Temple's bound by hand for the lowest Pᵉ level of charges −3, −1, +9 with masses 3, 1, 20

Particles 1, 2 and 3 have charges −3, −1, +9 and masses 3, 1, 20, and move in continuous space. With ħ = 1,
H = p₁²/6 + p₂²/2 + p₃²/40 − 27/r₁ − 9/r₂ + 3/r₁₂,
where r₁ and r₂ are measured from particle 3 and p₃ = −p₁ − p₂.
The Pᵉ sector has L = 1 and even parity. It has no s orbitals, so its continuum starts at E∞ = −237.71739130…, the 2p energy of the pair (1, 3), whose reduced mass is about 2.609. Enclose its lowest level E₁ with a single exponential, relative to the binding energy B = E∞ − E₁.

Bounds are rounded outwards (lower ones down, upper ones up). Gaps and the final percentages come from the printed numbers.

Removing the recoil. Particle 3's kinetic energy and a share of particle 1's attraction form a hydrogenic problem, with no s wave in this sector, so p₃²/40 − 3.52/r₁ ≥ −20 × 3.52²/8. That leaves an atom with a fixed centre:
H ≥ H′ = p₁²/6 + p₂²/2 − 23.48/r₁ − 9/r₂ + 3/r₁₂ − 30.976

The next level. Removing the positive term 3/r₁₂ lowers the first levels to −247.8424 (2p2p), −242.2174 (2p3p), −240.24865 (2p4p) and −239.3374 (2p5p). On 2p2p, 2p3p and 2p4p, r₁₂ has the matrix D ≈ [0.56094, −0.19530, −0.081521; −0.19530, 1.3913, −0.41719; −0.081521, −0.41719, 2.5569], and by Cauchy–Schwarz 1/r₁₂ is at least the operator that is D⁻¹ on them and 0 elsewhere (Bazley's projection). Adding 3D⁻¹ to their energies gives [−242.13307, 0.90005, 0.32888; 0.90005, −239.80833, 0.42177; 0.32888, 0.42177, −238.99605], with eigenvalues −242.450, −239.810 and −238.678. 2p5p and the higher states stay put, so, rounding down, E₂ ≥ −239.82. With no level in between, (H − E₁)(H + 239.82) ≥ 0, which is Temple's E₁ ≥ ⟨H⟩ − σ²/(−239.82 − ⟨H⟩) for a state with ⟨H⟩ < −239.82 and variance σ².

An uncorrelated function. Take φ = A exp(−35.2r₁ − 1.6r₂), with wⱼ = xⱼ + iyⱼ, A = w₁z₂ − z₁w₂ and θᵢ the angle at particle i:
Hφ/φ = −17912/75 − 1/(75r₁) − 5.64/r₂ + 3/r₁₂ − 2.816 cos θ₃.
Here ⟨1/r₁⟩ = 17.6, ⟨1/r₂⟩ = 0.8, ⟨1/r₁₂⟩ ≈ 0.7984 and ⟨cos θ₃⟩ = 0, so ⟨H⟩ ≈ −238.8267 − 0.2347 − 4.5120 + 2.3952 = −241.1782, which rounds up to −241.178. Also ⟨1/r₁₂²⟩ ≈ 0.8482, ⟨1/r₁²⟩ = 30976/75, ⟨1/(r₁r₁₂)⟩ ≈ 14.06, ⟨1/r₂²⟩ = 64/75, ⟨1/(r₂r₁₂)⟩ ≈ 0.8487, ⟨cos² θ₃⟩ = 0.2 and ⟨cos θ₃/r₁₂⟩ ≈ 0.01193. The covariances of 1/r₁, 1/r₂, 1/r₁₂ and cos θ₃ are
[103, 0, 0.00816, 0; 0, 0.213, 0.210, 0; 0.00816, 0.210, 0.211, 0.0119; 0, 0, 0.0119, 0.200].
Weighted by the coefficients in Hφ/φ, the diagonal gives 0.02 + 6.78 + 1.90 + 1.59 and the cross terms −7.31, so σ² ≈ 2.98. Subtracting 2.98/1.358 gives −243.38 ≤ E₁ ≤ −241.178.

A correlated function. Take φ = A exp(−35.2r₁ − 2.4r₂ − 0.3r₁₂):
Hφ/φ = −7217/30 − 1/(75r₁) − 3.96/r₂ + 3.8/r₁₂ − 3.52 cos θ₁ − 0.72 cos θ₂ − 4.224 cos θ₃.
Here ⟨1/r₁⟩ ≈ 17.61017, ⟨1/r₂⟩ ≈ 1.349142, ⟨1/r₁₂⟩ ≈ 1.343136, ⟨cos θ₁⟩ ≈ 0.06779184, ⟨cos θ₂⟩ ≈ 0.9942803 and ⟨cos θ₃⟩ ≈ 0.008473980, so ⟨H⟩ ≈ −240.56667 − 0.23480 − 5.34260 + 5.10392 − 0.23863 − 0.71588 − 0.03579 = −242.03045, which rounds up to −242.030. The covariances of 1/r₁, 1/r₂, 1/r₁₂, cos θ₁, cos θ₂ and cos θ₃ are
[103.33, 0.0049716, 0.039772, −0.23730, 0.033144, −0.029662; 0.0049716, 0.60537, 0.58333, 0.033144, −0.0068027, −5.7977e-5; 0.039772, 0.58333, 0.59068, −4.5419e-4, −0.0066615, 0.033144; −0.23730, 0.033144, −4.5419e-4, 0.19942, −3.7850e-4, −0.19775; 0.033144, −0.0068027, −0.0066615, −3.7850e-4, 2.0924e-4, −3.8652e-4; −0.029662, −5.7977e-5, 0.033144, −0.19775, −3.8652e-4, 0.20009].
Weighted by the coefficients in Hφ/φ, the diagonal gives 0.0184 + 9.4932 + 8.5294 + 2.4709 + 0.0001 + 3.5700 and the cross terms −23.6013, so σ² ≈ 0.481. Subtracting 0.481/2.21 gives −242.248 ≤ E₁ ≤ −242.030.

For scale, a separate calculation with 111 Hylleraas terms gives −242.0520616 ≤ E₁ ≤ −242.0520517, whose upper end gives B ≈ 4.33. These are several choices of exp(−αr₁ − βr₂ + γr₁₂), some tuned on a coarse grid:
choice | α, β, γ | E₁ ≤ | σ² | E₁ ≥ | gap/B
hydrogenic | 35.2173…, 30/7, 0 | −241.021 | 20.6 | −258.2 | 4.0
tuned for ⟨H⟩ at γ = 0 | 35.2, 2.8, 0 | −242.027 | 4.15 | −243.91 | 0.43
tuned for Temple at γ = 0 | 35.2, 1.6, 0 | −241.178 | 2.98 | −243.38 | 0.51
tuned for ⟨H⟩ | 35.2, 2.6, −0.3 | −242.050 | 0.464 | −242.259 | 0.048
tuned for Temple | 35.2, 2.4, −0.3 | −242.030 | 0.481 | −242.248 | 0.050
exact cusps | 35.2173…, 30/7, 1.125 | −241.586 | 84.7 | −289.6 | 11

One more term, ψ = (1 + t f) A exp(−35.2r₁ − 2.4r₂ − 0.3r₁₂), with t chosen for the lower bound:
f | t | E₁ ≤ | σ² | E₁ ≥ | gap/B
r₁₂² | −0.01 | −242.0339 | 0.460 | −242.242 | 0.048
r₁r₂ cos θ₃ | 0.022 | −242.030 | 0.462 | −242.240 | 0.048
r₂² | 0.13 | −241.959 | 0.578 | −242.230 | 0.063
The table leaves out f = r₁₂, (r₁ − r₂)², r₁r₂, r₁, r₂ and (r₁₂ − r₂), each of which removes under 3% of the lower bound's error. For f = r₂², in Lehmann's form, E₁ ≥ −239.82 + ‖(H + 239.82)ψ‖²/⟨ψ|H + 239.82|ψ⟩ ≈ −239.82 − (5.367 + 9.428t + 6.707t²)/(2.210 + 4.185t + 1.695t²), which at t = 0.13 is at least −242.230.

Measured from −242.0520517, that function's upper bound is 2.1% of B higher and its lower bound 4.1% lower, against 130% without repulsion. Bazley's small matrix itself gives E₁ ≥ −242.45, which is 9.2% lower.